Sharing the kinetic energy among the terms of the potential −0.5/r^(3/2) − 1/r + r⁶

In the continuum in three dimensions, H = −∇² + V(r) (ħ = 1, mass ½), with V(r) = −0.5/r^(3/2) − 1/r + r⁶. Bound the lowest level E for ℓ = 0, ℓ = 2 and ℓ = 4 by splitting H into three one-term problems. Errors, in brackets, are relative to the kinetic energy.

Bounds are rounded outwards (lower ones down, upper ones up), and the scaled levels ε are rounded down. Errors come from the printed numbers.

Give each term a share x of T = −∇². The lowest level of a sum is at least the sum of the lowest levels, which by scaling are 0.0625ε/x³ for −0.5/r^(3/2), ε/x for −1/r and x^(3/4) ε for r⁶. Each ε is the level for coefficients of unit size. It depends on λ, where the centrifugal term is (λ² − ¼)/r². For −1/r, ε = −1/(1 + 2λ)². Validated node counts bound ε from below in the other cases. The best shares make ⟨T⟩ equal in the pieces' own ground states. Next, λ²/r² can have its own shares y, so that a piece's kinetic part is proportional to x(−d²/dr² − 1/(4r²)) + yλ²/r², and its own λ is λ√(y/x). The best y make the pieces agree on ⟨1/r²⟩ too. Moments are uncertified, as is a piece's slack, which is its energy in the true state minus its lowest level. Errors are measured from the middle of the true level's interval.

For ℓ = 0, λ = 0.5, and the true level has 1.264 < E < 1.265, ⟨T⟩ ≈ 4.21 and ⟨1/r²⟩ ≈ 6.93. With ε = −0.29863, −0.25 and 4.33859, equal shares give −0.504 − 0.750 + 1.903, or E ≥ 0.64 (15%), and ⟨T⟩ ≈ 4.54, 2.25 and 4.28. Shares 0.343, 0.248 and 0.409 give −0.463 − 1.008 + 2.219, or E ≥ 0.74 (12%), with ⟨T⟩ ≈ 4.05, 4.06 and 4.07, and ⟨1/r²⟩ ≈ 9.75, 8.13 and 4.62. With both kinds of share:
term | x | y | own λ | ε | level | ⟨1/r²⟩ | share of slack
−0.5/r^(3/2) | 0.15 | 0.524 | 0.93452 | −0.0240585 | −0.446 | 7.50 | 38%
−1/r | 0.19 | 0.304 | 0.63246 | −0.194939 | −1.026 | 7.54 | 32%
r⁶ | 0.66 | 0.172 | 0.25525 | 3.46153 | 2.535 | 7.53 | 30%
This sums to E ≥ 1.06 (4.9%), so y removes 61% of the error. The radial function exp(−½(r/b)²) has ⟨H⟩ ≈ 1.5/b² − 0.691367/b^(3/2) − 1.12838/b + 13.125b⁶. At b = 0.61 that is 4.031 − 1.451 − 1.850 + 0.676, so E ≤ 1.41 (3.5%). The radial function exp(−½(r/b)^1.8) has ⟨H⟩ ≈ 1.24122/b² − 0.625197/b^(3/2) − 1.04898/b + 26.5856b⁶. At b = 0.544 that is 4.194 − 1.558 − 1.928 + 0.689, so E ≤ 1.40 (3.2%).

For ℓ = 2, λ = 2.5, and the true level has 11.85426 < E < 11.85427, ⟨T⟩ ≈ 10.3 and ⟨1/r²⟩ ≈ 1.09. With ε = −0.000197046, −1/36 and 13.3541, equal shares give −0.0003 − 0.08 + 5.86, or E ≥ 5.7 (60%), and ⟨T⟩ ≈ 0.00299, 0.250 and 13.2. Shares 0.0436, 0.052 and 0.9044 give −0.149 − 0.534 + 12.385, or E ≥ 11.70 (1.5%), with ⟨T⟩ ≈ 10.2, 10.3 and 10.3, and ⟨1/r²⟩ ≈ 1.44, 1.37 and 1.07. With both kinds of share:
term | x | y | own λ | ε | level | ⟨1/r²⟩
−0.5/r^(3/2) | 0.0043 | 0.0548 | 8.9248 | −0.000000165454 | −0.13006 | 1.10
−1/r | 0.011 | 0.0681 | 6.2204 | −0.00553544 | −0.50322 | 1.09
r⁶ | 0.9847 | 0.8771 | 2.3595 | 12.6253 | 12.48015 | 1.09
This sums to E ≥ 11.8468 (0.072%), so y removes 95% of the error. The radial function r² exp(−½(r/b)^2.6) has ⟨H⟩ ≈ 6.00147/b² − 0.343394/b^(3/2) − 0.763468/b + 15.6325b⁶. At b = 0.765 that is 10.2550 − 0.5132 − 0.9980 + 3.1333, so E ≤ 11.878 (0.23%).

For ℓ = 4, λ = 4.5, and the true level has 23.82918 < E < 23.82919, ⟨T⟩ ≈ 19.0 and ⟨1/r²⟩ ≈ 0.723. With ε = −0.00000809249, −0.01 and 25.0415, equal shares give −0.00001 − 0.03 + 10.99, or E ≥ 10.9 (68%), and ⟨T⟩ ≈ 0.000123, 0.0900 and 24.7. Shares 0.0168, 0.023 and 0.9602 give −0.1067 − 0.4348 + 24.2902, or E ≥ 23.748 (0.43%), with ⟨T⟩ ≈ 19.0, 18.9 and 19.0, and ⟨1/r²⟩ ≈ 0.873, 0.840 and 0.720. With both kinds of share:
term | x | y | own λ | ε | level | ⟨1/r²⟩
−0.5/r^(3/2) | 0.0013 | 0.0194 | 17.384 | −0.00000000338773 | −0.09637 | 0.721
−1/r | 0.0039 | 0.0273 | 11.906 | −0.00162437 | −0.41651 | 0.723
r⁶ | 0.9948 | 0.9533 | 4.4051 | 24.4353 | 24.33994 | 0.723
This sums to E ≥ 23.8270 (0.012%), so y removes 97% of the error. The radial function r⁴ exp(−½(r/b)^2.7) has ⟨H⟩ ≈ 11.0976/b² − 0.257363/b^(3/2) − 0.635603/b + 30.4246b⁶. At b = 0.765 that is 18.9630 − 0.3846 − 0.8309 + 6.0981, so E ≤ 23.846 (0.089%).